Ground state of 22 particles with the Yukawa repulsion exp(−r)/r in a 2D harmonic trap

22 identical classical particles move in 2 dimensions, each with the energy U = ρ²/2 at distance ρ from the centre. Each of the 231 pairs adds v = exp(−r)/r, with r the straight-line distance. Enclose the lowest energy E₀ over all configurations.

Bounds are rounded outwards (lower ones down, upper ones up). Gaps come from the printed bounds.

The tangent in r² at r = 2.06 gives v ≥ 0.15653 − 0.022308r² (rounded outwards). As Σ_pairs r² ≤ 22 Σρ², each particle is left with U − 0.490776ρ² ≥ 0, and E₀ ≥ 36.1. A regular 22-gon at ρ = 1.84 has the distances 0.524, 1.037, 1.529, 1.99, 2.41, 2.781, 3.096, 3.347, 3.531, 3.643, 3.68. Unrounded, they give v = 1.13, 0.342, 0.142, 0.0687, 0.0373, 0.0223, 0.0146, 0.0105, 0.00829, 0.00719, 0.00685, with U = 1.6928, so E₀ ≤ 76.6.

The best of 600 numerical descents (2 mirror lines), with its particles grouped by ρ, and with distances and energies from the unrounded positions:
particles | ρ | azimuths φ (°) | nearest r | ΣU | Σv within
2 | 0.391 | 104 284 | 0.782 | 0.1529 | 0.5848
8 | 0.98 to 1.28 | 14 60 104 149 194 240 284 329 | 0.86 to 0.88 | 5.4306 | 5.1932
12 | 1.99 to 2.13 | 0 29 58 88 121 151 180 209 238 268 301 331 | 0.94 to 0.99 | 25.7860 | 4.9621
Pairs between rows add 4.6928 (1 with 2), 1.5465 (1 with 3), 10.1262 (2 with 3). The total, verified and rounded up, gives E₀ ≤ 58.476.

Let K(x, x′) = Σ_m K_m(ρ, ρ′) cos m(φ − φ′). If each K_m is a positive semidefinite form in a few functions of ρ, then Σ_ij K, with i = j included, is a sum of squares. Subtracting it and sharing the one-body terms among the pairs gives E₀ ≥ 231 min [v − 2K(x, x′) + W(x) + W(x′)] with W = [U − K(x, x)]/21. With functions adapted to the trial configuration above, a semidefinite program picks K at sampled positions, and the minimum is then bounded rigorously on small cells, and far out by the growth of U. Its dual, the relaxed optimum, is a pair distribution that no configuration need have. The table gives its (uncertified) particle count and mean ρ in zones cut midway between the rows above. Gaps are relative to 22a|v′(a)| = 17.8, with a = 0.937 the median nearest distance.
functions for m = 0, 1, … | relaxed optimum | lower bound | gap | seconds
3 2 1 1 1 | 0.25 at 0.39, 15.3 at 1.18, 6.45 at 2.09 | 48.0 | 59% | 5.7
4 3 2 2 2 1 1 | 2.31 at 0.58, 4.54 at 0.93, 15.15 at 1.86 | 54.80 | 21% | 6.0
6 4 4 3 3 2 2 2 1 1 1 | 1.61 at 0.32, 7.99 at 1.1, 12.4 at 2.04 | 57.790 | 3.9% | 10
8 6 6 5 5 4 4 3 3 3 2 2 1 1 1 1 | 2.83 at 0.5, 7.43 at 1.22, 11.74 at 2.08 | 58.364 | 0.63% | 14
10 9 8 7 7 7 6 6 5 5 4 4 4 3 3 2 2 2 1 1 1 1 | 2.25 at 0.43, 7.84 at 1.18, 11.91 at 2.07 | 58.413 | 0.35% | 30

A harmonic costs nothing on a thin ring where its own sum vanishes. On the trial's largest row, the unrounded angles give Σ_ij cos m(φ − φ′) = 0, 0.14, 0, 0.04, 0, 0.06, 0, 0.21, 0, 2.95, 0, 133.61, 0, 7.27 for m = 1 to 14. Of the best kernel's gap of 0.063 (with shares from unrounded values), 16% is the trial's Σ_ij K, led by m = 4 (4%). Passing from sampled positions to whole cells loses 57%, and the rest is pairs above the minimum.

The number n of particles with ρ < 0.6875 is 2 in the trial and 2.25 in the best kernel's relaxed optimum. Once n is fixed, pairs with two, one or no particles there can have separate minima. For n = 2 a new kernel gives 1 × 0.251568 + 40 × 0.252636 + 190 × 0.25298 ≥ 58.423. One more kernel is made for n = 0 to 1 together and one for n = 3 to 22 together (76 s in all), and each n takes the best bound from any kernel, the earlier ones included:
n | E, at least
0 | 58.536
1 | 58.457
2 | 58.423
3 | 58.426
4 | 58.472
5 to 22 | 58.524
Bounds above 58.476 rule out all but n = 1 to 4 for a ground state. In all, 58.423 ≤ E₀ ≤ 58.476, a gap of 0.30% against the tangent's 126%.